A few dressed operators in place of all of T1 and T2: 5 electrons in 5 orbitals of C₃⁻ as a chain with spacing 1.35 Å and an angle of 75°

C₃⁻, as a chain with spacing 1.35 Å and an angle of 75°. We keep 5 electrons in 5 localized ROHF/6-31G orbitals of the doublet, and freeze the other 14. Filled in the mean field: 1 = σ(C1–C2), 2 = π(C1–C2–C3). Half filled: 3 = π*(C1–C3). Empty: 4 = p(C1) − p(C2) + p(C3), 5 = σ*(C1–C2).

H = Σ h_pq E_pq + ½ Σ (pq|rs)(E_pq E_rs − δ_qr E_ps), where E_pq = a_p†a_q + b_p†b_q, and a and b annihilate up and down electrons. Our bounds are for this finite model, defined by these rounded integrals, with h_pq = h_qp, (pq|rs) = (qp|rs) = (rs|pq) and all others zero. All energies are in millihartree.
h11 = −2609, h22 = −1829, h33 = −1436, h44 = −1494, h55 = −1345, h15 = −46, h23 = −105, h24 = 80, h34 = −82
(11|11) = 697, (11|22) = 453, (11|33) = 399, (11|44) = 473, (11|55) = 638, (22|22) = 411, (22|33) = 377, (22|44) = 424, (22|55) = 437, (33|33) = 414, (33|44) = 363, (33|55) = 389, (44|44) = 478, (44|55) = 474, (55|55) = 633
(12|12) = 39, (13|13) = 20, (14|14) = 17, (15|15) = 137, (23|23) = 92, (24|24) = 102, (25|25) = 18, (34|34) = 67, (35|35) = 15, (45|45) = 29
(11|15) = 17, (11|23) = 64, (11|24) = −41, (11|34) = 43, (22|15) = −6, (22|24) = −22, (33|15) = 49, (33|24) = 56, (44|15) = −45, (44|24) = −69, (55|15) = 15, (55|23) = 70, (55|24) = −46, (55|34) = 56
(12|13) = 22, (12|14) = −5, (12|25) = −1, (12|35) = 16, (12|45) = 29, (13|14) = 3, (13|25) = 8, (13|35) = 15, (13|45) = 15, (14|25) = 16, (14|35) = 7, (14|45) = −10, (15|23) = 44, (15|24) = 76, (15|34) = 39, (23|34) = 75, (25|35) = 10, (25|45) = −6, (35|45) = 11

Can we bound the energy E of the lowest doublet to within 1.5 with a few well-chosen sums of cubic operators? The variational 2-RDM (two-electron reduced density matrix) lower bound, or bootstrap, is a semidefinite program. Its unknowns are the one- and two-body moments (expectation values), and it minimizes ⟨H⟩ under conditions that the true state meets. The moments that it finds, the minimizer, need not be those of any state. They can be taken real, and averaged over spin rotations and the changes of orbitals' signs that leave H unchanged. For an open shell, averaging over rotations makes the program smaller but the bound weaker. We start with the sum rules ⟨N⟩ = 5, ⟨E_pq N⟩ = 5⟨E_pq⟩ and ⟨S²⟩ = ¾, and with ⟨O†O⟩ ≥ 0 for every O that removes two electrons (the P condition), adds two (Q) or moves one (G). The three-index conditions T1 and T2 are large, so we impose them only on a few chosen operators, such as eigenvectors of their matrices at the current minimizer. Each can give a separate inequality, or a row of a small matrix, which covers their combinations too. At each step we try further conditions, shortlist them by their results, and from that list keep the cheapest that meets the target, or else the cheapest that gains at least three quarters as much as the best.

For orbital 1, say, α1 = a1†a1, β1 = b1†b1, α1′ = 1 − α1, n1 = E11, m1 = 2 − n1, S1 is its spin, and z1 and d1 project on zero and double occupation. A configuration lists the number of electrons in each orbital. The upper bound comes from a trial state, here the lowest doublet eigenvector, at −6081.90. Its main configurations, with their weights rounded down, are 22100 93.4%, 21110 3.9%, 20120 1.5%, 11111 0.44%, 02102 0.25%, 22010 0.10%. Numbers are computed in floating point unless they are called proved. Proved bounds are rounded outwards. Unproved energies and gains can be off by 1 in their last digit, as we round them so that they add up. Working uses the printed numbers, an expectation value given without working uses the unrounded moments, and a 0 may be a small number rounded.

Step 1. P, Q and G give −6088.61, which leaves a gap of 6.71. We show a few of the moments, rounded, in units of 10⁻⁴. We mostly pick ones that differ a lot from the trial state's, or that a test below depends on.
moment | meaning | trial state | minimizer
d5 | σ*(C1–C2) doubly occupied | 30 | 50
z2 | π(C1–C2–C3) empty | 157 | 277
S2·S3 | spin correlation of π(C1–C2–C3) and π*(C1–C3) | −146 | −97
S3·S4 | spin correlation of π*(C1–C3) and orbital 4 | −240 | −177
E42² | a pair from π(C1–C2–C3) to orbital 4 | −2417 | −2924
E51E42 | electrons from σ(C1–C2) to σ*(C1–C2) and from π(C1–C2–C3) to orbital 4 | −1194 | −1377
E53E45 | electrons from π*(C1–C3) to σ*(C1–C2) and from σ*(C1–C2) to orbital 4 | 11 | 55
Against the trial state, the minimizer changes the terms of H that move no electrons by +4.8. Among the others, it saves most on moving a pair from π(C1–C2–C3) to orbital 4 (−5.2), then two electrons from σ(C1–C2) and π(C1–C2–C3) to orbital 4 and σ*(C1–C2) (−3.3), then a pair from σ(C1–C2) to σ*(C1–C2) (−1.9).

Erdahl's T1 condition is ⟨O†O + OO†⟩ ≥ 0 for any sum O of products of three annihilators. The three-body terms cancel. T2 is like T1, but for products of a creator followed by two annihilators.
We count one eigenvector for each spin multiplet, and mark the quartets with a star. T1's lowest eigenvalues are −75, −65, −49, −33, −32, −20, −19. T2's lowest eigenvalues are −111, −79, −70, −68, −63*, −61, −61. The lowest eigenvector of T2 begins 0.69 a2†a3b2 − 0.35 a2†b3a2 + 0.34 b2†b3b2 − 0.33 a4†b4a3 + 0.17 a4†a4b3. These terms carry 85% of its weight, and on their own give ⟨O†O + OO†⟩ = 241, so the small terms are what makes it negative.

To find the numbered tests, we scan thousands of simple three-index inequalities at the minimizer, and pick a few that it breaks, favouring short ones with a large estimated gain.

(1) This tests the amplitude for moving an electron from π*(C1–C3) to orbital 4 with the T2 operators u = b5†b3a5, v = b1†a1b3 and w = b4†a3b3, writing (u,v) for ⟨u†v + vu†⟩.
(u,u) = ⟨β3α5β5′ + β3′α5′β5⟩ = ⟨β5 + β3α5 − β3β5 − α5β5⟩ = 77 + 31 − 45 − 50 = 13
(v,v) = ⟨α1β1′β3 + α1′β1β3′⟩ = ⟨α1′ − α1′β1′ − α1′β3 + β1′β3⟩ = 78 − 43 − 47 + 31 = 19
(w,w) = ⟨α3β3β4′ + α3′β3′β4⟩ = ⟨β4 + α3β3 − α3β4 − β3β4⟩ = 398 + 2 − 260 − 142 = −2, which is already impossible
(u,v) = ⟨a1†b5†b1a5⟩ = 28
(u,w) = ⟨a5†b4†b5a3⟩ = 19
(v,w) = ⟨−a1†b4†b1a3⟩ = 0
For O = 3u − 2v − 2w, (O,O) = 9(13) + 4(19) + 4(−2) − 12(28) − 12(19) + 8(0) = −379, which is impossible. The trial state gives 186. Mixing in 379/565 ≈ 67% of the trial state would repair it, so alone it can close at most that much of the gap.

T2′ extends T2 by letting each of its two squares add its own single annihilators, on any of the same orbitals, to O. Three sets in braces give the orbitals for each of O's three factors. Eigenvectors halfway to the trial state are taken at the mean of its moments and the minimizer's.
A condition's cost is its number of Lagrange multipliers: one for an equation or inequality, and r(r + 1)/2 for each spin block with r rows, which makes 1000 for P, Q and G. Its gain is the rise in the bound when we add it and solve again.
To search for good orbitals for a type of condition, we estimate the gains of many choices, solve with up to three of the most promising, and list the best. Other candidates may just take the orbitals of a numbered test. In all we solve with 12 conditions, and list 11.
condition | cost | gain
lowest T2 eigenvector | 1 | 0.97
(1) alone | 1 | 0.48
5 lowest T1 eigenvectors as separate inequalities | 5 | 2.96
5 lowest T2 eigenvectors as separate inequalities | 5 | 2.33
10 lowest T2 eigenvectors as separate inequalities | 10 | 2.40
5 lowest T2 eigenvectors as one matrix | 11 | 2.44
5 lowest T1 eigenvectors as one matrix | 15 | 3.04
5 lowest T1 eigenvectors halfway to the trial state as one matrix | 15 | 3.45
T1 on {1}{5}{2,3,4} | 27 | 1.39
10 lowest T1 eigenvectors as one matrix | 46 | 3.48
T2′ on the commutators [H, a_p] | 120 | 0.00
We keep the 5 lowest T1 eigenvectors as separate inequalities, and the gap falls to 3.75.

Step 2.
moment | meaning | trial state | minimizer
m2 | holes in π(C1–C2–C3) | 762 | 879
n4 | electrons in orbital 4 | 770 | 876
m1n5 | holes in σ(C1–C2) times electrons in σ*(C1–C2) | 176 | 218
E42 | an electron from π(C1–C2–C3) to orbital 4 | −310 | −330
E12E54 | electrons from π(C1–C2–C3) to σ(C1–C2) and from orbital 4 to σ*(C1–C2) | −20 | −51

T1's lowest eigenvalues are −29, −27, −24, −20, −19, −14, −12. T2's lowest eigenvalues are −41, −36, −33, −31, −31, −29, −29. The lowest eigenvector of T2 begins 0.29 a2†a3b1 − 0.29 a5†b4a4 − 0.28 b4†b5b3 − 0.27 a4†b5a3 + 0.26 b2†b3b1. These terms carry 39% of its weight, and on their own give ⟨O†O + OO†⟩ = 136.

(2) This tests the amplitude for moving two electrons from π(C1–C2–C3) and orbital 4 to σ(C1–C2) and σ*(C1–C2) with the T2′ operators u = a4†a1a5, v = α1′a2 and w = α5a2.
(u,u) = ⟨α1α4′α5 + α1′α4α5′⟩ = ⟨α5 + α1′α4 − α1′α5 − α4α5⟩ = 67 + 18 − 66 − 20 = −1, which is already impossible
(v,v) = ⟨α1′α2 + α1′α2′⟩ = ⟨α1′⟩ = 67
(w,w) = ⟨α2α5 + α2′α5⟩ = ⟨α5⟩ = 67
(u,v) = ⟨−a1†a5†a4a2⟩ = 8
(u,w) = ⟨a1†a5†a4a2⟩ = −8
(v,w) = ⟨α1′α5⟩ = 66
For O = u − v + w, (O,O) = −1 + 67 + 67 − 2(8) + 2(−8) − 2(66) = −31, which is impossible. The trial state gives 7.8. So alone it can close at most 31/38.8 ≈ 80% of the gap.

condition | cost | gain
lowest T2 eigenvector | 1 | 0.37
(2) alone | 1 | 0.25
5 lowest T1 eigenvectors as separate inequalities | 5 | 0.72
5 lowest T2 eigenvectors as separate inequalities | 5 | 0.60
5 lowest T1 eigenvectors as one matrix | 15 | 0.96
5 lowest T2 eigenvectors as one matrix | 15 | 0.64
5 lowest T2 eigenvectors halfway to the trial state as one matrix | 15 | 1.04
10 lowest T1 eigenvectors as one matrix | 46 | 1.41
5 lowest T1 eigenvectors in one matrix with those kept | 55 | 1.53
T2 on {2,3,4}†{1,5}{1,5} | 84 | 0.81
We keep the 10 lowest T1 eigenvectors as one matrix, and the gap falls to 2.34.

Step 3.
moment | meaning | trial state | minimizer
m2 | holes in π(C1–C2–C3) | 762 | 839
n4 | electrons in orbital 4 | 770 | 854
m1n4 | holes in σ(C1–C2) times electrons in orbital 4 | 62 | 127
S1·S4 | spin correlation of σ(C1–C2) and orbital 4 | 12 | 27
E42 | an electron from π(C1–C2–C3) to orbital 4 | −310 | −430

T1's lowest eigenvalues are −27, −23, −17, −15, −11, −10*, −9.6. T2's lowest eigenvalues are −30, −29, −29, −27, −26, −24, −24. The lowest eigenvector of T2 begins 0.35 a5†a4b2 − 0.33 a1†b2a2 − 0.32 a5†b4a2 + 0.29 b4†b5b3 − 0.25 b3†b4b1. These terms carry 48% of its weight, and on their own give ⟨O†O + OO†⟩ = 52.

(3) This tests the spins and occupations of σ(C1–C2), orbital 4 and σ*(C1–C2) with the T1 operators u = a1b4a5 and v = b1a4a5.
(u,u) = ⟨α1β4α5 + α1′β4′α5′⟩ = ⟨α1′ − α1′β4 − α1′α5 + β4α5⟩ = 62 − 41 − 62 + 32 = −9, which is already impossible
(v,v) = ⟨β1α4α5 + β1′α4′α5′⟩ = ⟨β1′ − β1′α4 − β1′α5 + α4α5⟩ = 62 − 41 − 36 + 18 = 3
(u,v) = ⟨−a1†b4†b1a4⟩ = 18
For O = u − v, (O,O) = −9 + 3 − 2(18) = −42, which is impossible. The trial state gives 7.9.

We solve with 12 conditions, and list 11.
condition | cost | gain
lowest T2 eigenvector | 1 | 0.17
(3) with any coefficients | 3 | 0.23
5 lowest T1 eigenvectors as separate inequalities | 5 | 0.45
5 lowest T2 eigenvectors as separate inequalities | 5 | 0.46
10 lowest T1 eigenvectors as separate inequalities | 10 | 0.53
5 lowest T1 eigenvectors as one matrix | 15 | 0.47
5 lowest T2 eigenvectors as one matrix | 15 | 0.50
5 lowest T2 eigenvectors halfway to the trial state as one matrix | 15 | 0.61
T2 on {2,3,4}†{1}{1,5} | 51 | 0.43
T2′ on the commutators [H, a_p] | 120 | 0.00
5 lowest T1 eigenvectors in one matrix with those kept | 191 | 0.98
We keep the 5 lowest T1 eigenvectors in one matrix with those kept, and the gap falls to 1.36.

These three additions cost 242, and meet the target. Leaving out each addition in turn would lose 0.00, 0.00 and 0.98. So step 2's addition, the costliest that the target can spare, could now be dropped, which would save 46 and leave a gap of 1.36. For comparison, P, Q and G would leave 0.63 with all of T1 at a cost of 875, or 0.13 with all of T2′ at a cost of 10455.

For the member of the multiplet with Sz = S, which S₊ annihilates, instead of the average over rotations, P, Q and G alone would cost 2795 and leave an energy gap of 1.55.

For the conditions that we kept, the Lagrange multipliers write H as a constant plus terms with nonnegative expectation values (a sum-of-squares certificate, too long to print). Rounding them and the trial state, checking in exact arithmetic and rounding the result outwards proves −6083.26 ≤ E ≤ −6081.90.
Evaluating the certificate in the trial state shows where the remaining gap is, rounded so as to add up: 0.05 in P, 0.05 in Q, 0.69 in G, 0.02 in step 2's addition and 0.55 in step 3's addition. The other condition has under 0.01.